Lower bounds from spin-reflection positivity for a 15-site piece of the square lattice in the attractive Hubbard model

The sites, with one orbital each, lie on a square grid:

 1   2       3   4
 5   6   7   8   9
10  11  12  13
14  15

The 20 nearest-neighbour bonds are 1–2, 3–4, 5–6–7–8–9, 10–11–12–13, 14–15, 1–5, 2–6, 3–8, 4–9, 5–10, 6–11, 7–12, 8–13, 10–14 and 11–15. The Hamiltonian is H = −t Σ hᵢⱼ + U Σ nᵢ↑nᵢ↓, where hᵢⱼ = Σσ (c†ᵢσ cⱼσ + h.c.) hops along a bond. Here t = 1 and U = −3, so energies are in units of t.

E(N) is the lowest energy of this finite lattice model with N electrons. We certify E(6) and its even neighbours.

Bounds are rounded outwards (lower ones down, upper ones up), unless marked ≈. Differences and percentages come from the printed numbers.

Every multiplet of 6 electrons has a state with three of each spin. Its amplitudes form a 455×455 matrix W, indexed by the up and down occupations a and b. H acts as L(W) = TW + WT + D∘W, where T is the one-body operator for three spinless fermions, ∘ multiplies entries and D(a, b) = −3a·b. So D is minus a Gram matrix.

Replacing a Hermitian W by |W| can't raise that term and changes no other, so some lowest state has W₀ ⪰ 0 (Lieb). If W ≻ 0 and L(W) ⪰ eW, then E(6) tr(W₀W) = tr(W₀L(W)) ≥ e tr(W₀W). This matrix form of Barta's bound needs only 455×455 factorizations for 207,025 amplitudes. The one-electron levels are ±2.964, ±2.327, ±1.691, ±1.502, ±0.647, ±0.421, ±0.297 and 0. W = 1 has L(W) = 2T − 9, so the lowest three give e ≈ 2×(−6.982) − 9 = −22.964. The best determinant found gives −16.13900 and a converged Lanczos vector −17.14140. Errors below are measured from the latter, as shares of the correlation energy between the two, 1.00240.

The matrix exp(−βT) is a number-projected BCS state, and multiplying its entries by exp(−gD), a Gutzwiller factor, keeps it positive. With tr W² = 1 and δ = 10⁻⁷ added to the diagonal, the largest e and the Rayleigh quotient bracket E(6) (a dash is below −100):

β | g = 0 | g = 0.05 | g = 0.1 | g = 0.2 | g = 0.3
0.3 | [−19.1, −14.6] | [−19.4, −14.2] | [−19.7, −13.7] | [−20.3, −12.8] | [−20.8, −11.9]
0.5 | [−29, −16.0] | [−18.3, −15.8] | [−18.6, −15.4] | [−19.3, −14.5] | [−19.9, −13.4]
0.7 | [−81, −16.44] | [−24.4, −16.47] | [−17.93, −16.33] | [−18.6, −15.6] | [−19.2, −14.5]
1.5 | [–, −16.32] | [−49, −16.69] | [−25.2, −16.93] | [−18.4, −16.89] | [−18.3, −16.23]
3 | [–, −16.0] | [−62, −16.45] | [−36, −16.75] | [−26.6, −16.93] | [−23.9, −16.49]
10 | [–, −15.9] | [–, −16.37] | [–, −16.67] | [–, −16.87] | [–, −16.49]

The best lower bound here, at β = 0.7 and g = 0.1, errs by 79%, and the best upper bound, at β = 3 and g = 0.2, by 21%. The latter state's own lower bound is worse than that of W = 1. Lanczos vectors grown from W = 1 needn't be positive, so δ is tuned for their lower bounds.

steps | least eigenvalue of W | δ | E(6) ≥ | error | E(6) ≤ | error
4 | −0.03 | 0.1 | −19.47 | 232% | −15.767 | 137%
8 | −0.01 | 0.1 | −18.57 | 143% | −17.005 | 14%
12 | −0.004 | 0.1 | −19.25 | 210% | −17.113 | 2.8%
16 | −0.001 | 0.01 | −18.18 | 104% | −17.1330 | 0.84%
24 | −2×10⁻⁴ | 0.001 | −18.19 | 105% | −17.14117 | 0.023%
32 | −3×10⁻⁶ | 10⁻⁴ | −17.25 | 11% | −17.14139 | 0.0010%

After 100 Lanczos steps, W's eigenvalues begin 0.803, 0.338, 0.198, 0.176 and 0.155. With δ = 10⁻⁹ it proves −17.14141 ≤ E(6) ≤ −17.14140, in 1.2 s. Other sectors go the same way.

N | size of W | free electrons | E(N) ≥ | E(N) ≤ | E(N) − E(N − 2)
2 | 15 | −5.928 | −6.5459 | −6.5458 | –
4 | 105 | −10.582 | −12.2720 | −12.2719 | [−5.7262, −5.7260]
6 | 455 | −13.964 | −17.1415 | −17.1414 | [−4.8696, −4.8694]
8 | 1365 | −16.968 | −21.7561 | −21.7560 | [−4.6147, −4.6145]

So at N = 6 the next pair costs 0.2547 to 0.2551 more than the last, against 0.378 for free electrons.